Thermal correlation of the spin-½ XYZ model on the branched chain at T = 16

The infinite branched chain has sites A, B and C in each cell (x). The bonds are A–B, A–C, A–C(−1) and their translates, where a bare letter means cell 0. Each site has Pauli matrices X, Y, Z, and H is the sum of −XᵢXⱼ + 2 YᵢYⱼ − 4 ZᵢZⱼ over bonds. Bound ⟨Z₁Z₂⟩, where spin 1 is on A and spin 2 is on B, in any equilibrium state at temperature T = 16 that has all of H's symmetries.

Bounds are rounded outwards (lower ones down, upper ones up), unless marked "about". Gaps come from the printed numbers.

In equilibrium no local operator a can lower the free energy, which gives the energy–entropy balance ⟨a†[H,a]⟩/T ≥ ⟨a†a⟩ ln(⟨a†a⟩/⟨aa†⟩). The right side is convex, and so at least its tangent (1 + t)⟨a†a⟩ − c⟨aa†⟩ whenever c ≥ eᵗ.

Number the nearby sites 3 = C, 4 = C(−1). Then [H, X₁] = −4iZ₁Y₂ − 8iY₁Z₂ − 4iZ₁Y₃ − 8iY₁Z₃ − 4iZ₁Y₄ − 8iY₁Z₄ and [H, Z₁] = 2iY₁X₂ + 4iX₁Y₂ + 2iY₁X₃ + 4iX₁Y₃ + 2iY₁X₄ + 4iX₁Y₄, and so on. Symmetry, with complex conjugation, reduces the averages needed below to m₁ = ⟨Z₁Z₂⟩, m₂ = ⟨X₁X₂⟩, m₃ = ⟨Y₁Y₂⟩, m₄ = ⟨Y₁Y₃⟩ and m₅ = ⟨X₁X₃⟩. Each inequality is scaled to whole numbers.

For a lower bound:
a = X₂ + iZ₁Y₂ has ⟨a†a⟩ = 2 − 2m₁, ⟨aa†⟩ = 2 + 2m₁ and ⟨a†[H,a]⟩ = −16 + 16m₁ − 8m₂ − 8m₃ − 8m₄ + 4m₅, and with t = −1/8, c = 23/26 gives −51 + 235m₁ − 26m₂ − 26m₃ − 26m₄ + 13m₅ ≥ 0.
a = −iY₂ − Z₁X₂ has ⟨a†a⟩ = 2 − 2m₁, ⟨aa†⟩ = 2 + 2m₁ and ⟨a†[H,a]⟩ = −16 + 16m₁ + 4m₂ + 4m₃ − 8m₄ + 4m₅, and with t = −1/8, c = 23/26 gives −51 + 235m₁ + 13m₂ + 13m₃ − 26m₄ + 13m₅ ≥ 0.
Added with weights 1, 2, these make −153 + 705m₁ − 78m₄ + 39m₅ ≥ 0. As no m exceeds 1 in size, m₁ ≥ 12/235, about 0.051.

For an upper bound:
a = −iY₂ + Z₁X₂ has ⟨a†a⟩ = 2 + 2m₁, ⟨aa†⟩ = 2 − 2m₁ and ⟨a†[H,a]⟩ = 16 + 16m₁ + 4m₂ − 4m₃ − 8m₄ + 4m₅, and with t = 1, c = 11/4 gives 10 − 34m₁ + m₂ − m₃ − 2m₄ + m₅ ≥ 0.
As no m exceeds 1 in size, m₁ ≤ 15/34, about 0.441.

Imposing this for every a on k connected sites, at 12 equally spaced t up to ±1.1, with stationarity and positive density matrices on k + 1 sites, is a semidefinite program. Gaps are relative to a 14-site cluster's uncertified 0.25.
k | shapes of k sites | unknown averages | m₁ ≥ | m₁ ≤ | gap | time
1 | 3 | 6 | −0.152 | 1.000 | 461% | 0.3 s
2 | 2 | 15 | 0.197 | 0.295 | 39% | 0.3 s
3 | 3 | 78 | 0.215 | 0.273 | 23% | 4 s

At k = 3, the range is [−1.000, 1.000] without the balance inequalities, [0.212, 0.534] with only the negative t, [0.173, 0.273] with only the positive t, and [0.215, 0.287] with four t up to ±0.9. Leaving out stationarity gives [0.212, 0.275]. At other temperatures, with the t spaced to suit, it is [0.061, 0.065] at T = 64, [0.118, 0.132] at T = 32, [0.334, 0.535] at T = 8 and [0.450, 0.837] at T = 4.